The vertical singlet–triplet gap of Ge₂, by partitioning

Ge₂ has a bond of 2.41 Å along z. Ĥ is the Coulomb Hamiltonian of 8 electrons (56 more are frozen) in 8 orbitals: 7σg² 7σu² 8σg² 4πu² of Hartree–Fock (ROHF) in cc-pVTZ, and the 3 virtual combinations closest to the STO-3G space. Its rounded integrals define a finite-basis problem, not the continuum one. Energies are in mEh, with totals counted from E(ROHF) = −4150.767 Eh. The spin-averaged Fock levels are 7σg −668, 7σu −489, 8σg −283, 4πu −145, 4πg 123 and 8σu 320. Percentages are uncertified weights of vectors in excitations i → a of the ROHF determinant (only the largest are listed). The active orbitals are then relaxed to minimize the mean energy of the two states below (CASSCF), and keep their names.

Bound G = E(triplet) − E(singlet) between the lowest states of each spin in these orbitals (labels in D₂h), from growing sets of perturbatively selected configurations. Bounds are rounded outwards. Widths are taken from the printed bounds; other table entries, intermediate steps and diagnostics use unrounded values.

As an exception, the bounds on G come from the printed bounds on the two energies. The Ritz bound U is rounded up.

Each set starts from the heaviest configuration in its spin's lowest state, as found by an untimed diagonalization. The kept configurations give a Ritz bound U, with residual r. Replacing Ĥ's block among the others by anything smaller gives a lower bound, as a small Schur complement. Two choices are a flat floor q, and a scaled diagonal U + κ(D − U), with D each configuration's mean energy. The best q and κ are found from that whole block, and proved by Cholesky factorizations. For small r, the scaled bound is usually about U − e₂/κ, where e₂ = Σr²/(D − U) is the second-order correction.

The singlet (264 ¹Ag states) starts from another filling of 4πu². Left outside is a state that is 84% other fillings of 4πu², too low for a useful κ. With a residual norm of 216.90 and q = −29, the flat bound is 5.04 − √(34.04² + 216.90²) ≈ −214.6.
kept | ms | U | ‖r‖ | q | flat bound | e₂ | κ | scaled bound | state that limits κ
1 | 14 | 39.1 | 217 | −29 | −214.6 | – | – | – | 84% other fillings of 4πu²
5 | 13 | 4.5 | 164 | −8 | −202.6 | – | – | – | 81% 8σg² → 4πu²
11 | 25 | −6.6 | 145 | 153 | −169.4 | 25.6 | 0.31 | −161.8 | 24% 7σu 8σg → 4πu 4πg
28 | 25 | −23.0 | 91.5 | 184 | −120.6 | 7.93 | 0.43 | −97.3 | 39% 8σg² → 4πg²
64 | 28 | −28.6 | 66.3 | 195 | −175.7 | 3.93 | 0.49 | −104.0 | 59% 8σg² → 4πg²
119 | 47 | −32.4 | 34.3 | 541 | −34.9 | 0.834 | 0.63 | −34.0 | 20% 7σu² → 4πg²
With 64 kept, the scaled bound is 71 under the uncertified −33.348, and the flat one 140. Plain U − e₂ is no bound: with 11 kept it gives −32.2, above that −33.348.

The triplet (292 ³B₁g states) starts from ROHF's occupations. Its largest second-order terms are 25.1 (8σg 4πu → 4πg 8σu), 10.3 (4πu² → 4πg²) and 8.05 (7σg 7σu → 4πu 4πg). With a residual norm of 200.41 and q = 168, the flat bound is 85.00 − √(83.00² + 200.41²) ≈ −132.0.
kept | ms | U | ‖r‖ | q | flat bound | e₂ | κ | scaled bound | state that limits κ
1 | 31 | 2.1 | 200 | 168 | −132.0 | 72.3 | 0.47 | −104.1 | 71% 8σg² → 4πg²
5 | 29 | −15.1 | 167 | 168 | −115.6 | 40.3 | 0.49 | −84.4 | 69% 8σg² → 4πg²
12 | 29 | −28.4 | 141 | 168 | −105.1 | 25.5 | 0.51 | −73.7 | 70% 8σg² → 4πg²
31 | 30 | −44.3 | 93.8 | 212 | −78.5 | 8.75 | 0.59 | −59.5 | 42% 7σu 8σg → 4πu 4πg
66 | 38 | −50.8 | 54.4 | 239 | −63.5 | 2.52 | 0.65 | −55.2 | 51% 8σg² → 4πg²
131 | 57 | −52.0 | 38.0 | 259 | −57.6 | 1.14 | 0.73 | −53.8 | 55% 8σg² → 4πg²
With 66 kept, the scaled bound is 2.0 under the uncertified −53.225, and the flat one 10. Plain U − e₂ is no bound: with 31 kept it gives −53.05, above that −53.225. Ignoring the signs outside the kept 66, as Gershgorin's discs do, would cut κ from 0.65 to 0.09.

Factorizations show that no other symmetry of either spin in this space falls below its bound. Row by row, with the better lower bound, G lies in [−143.2, 216.7], [−88.9, 187.5], [−67.1, 133.4], [−36.5, 53.0], [−26.6, 53.2] and [−21.4, −18.0]. The last is [−0.583, −0.489] eV, with a width of 17% of the uncertified |G| = 19.88 mEh. In this space the triplet is lower, as row 6 is the first to show.

Varying Ge–Ge, with new orbitals and about 45% kept:
Ge–Ge | singlet | energy | triplet | energy | G
2.10 Å | ¹B₂u, 90% 8σg → 4πu | [−15.43, −14.66] | ³B₂u, 90% 8σg → 4πu | [−38.0, −36.9] | [−23.34, −21.47]
2.41 Å | ¹Ag, 91% other fillings of 4πu² | [−34.0, −32.4] | ³B₁g, 92% ROHF's occupations | [−53.8, −52.0] | [−21.4, −18.0]
2.80 Å | ¹Ag, 85% other fillings of 4πu² | [−31.1, −21.0] | ³B₁g, 88% ROHF's occupations | [−37.5, −35.3] | [−16.5, −4.2]
3.30 Å | ¹Ag, 69% other fillings of 4πu² | [−122.4, 6.8] | ³B₁g, 79% ROHF's occupations | [−0.7, 2.4] | [−7.5, 124.8]
3.90 Å | ¹Ag, 44% other fillings of 4πu² | [−363.4, 25.6] | ³B₁g, 50% ROHF's occupations | [26.9, 29.1] | [1.3, 392.5]

So G rises at each step up to 2.80 Å, and it has opposite signs at 2.80 Å and 3.90 Å.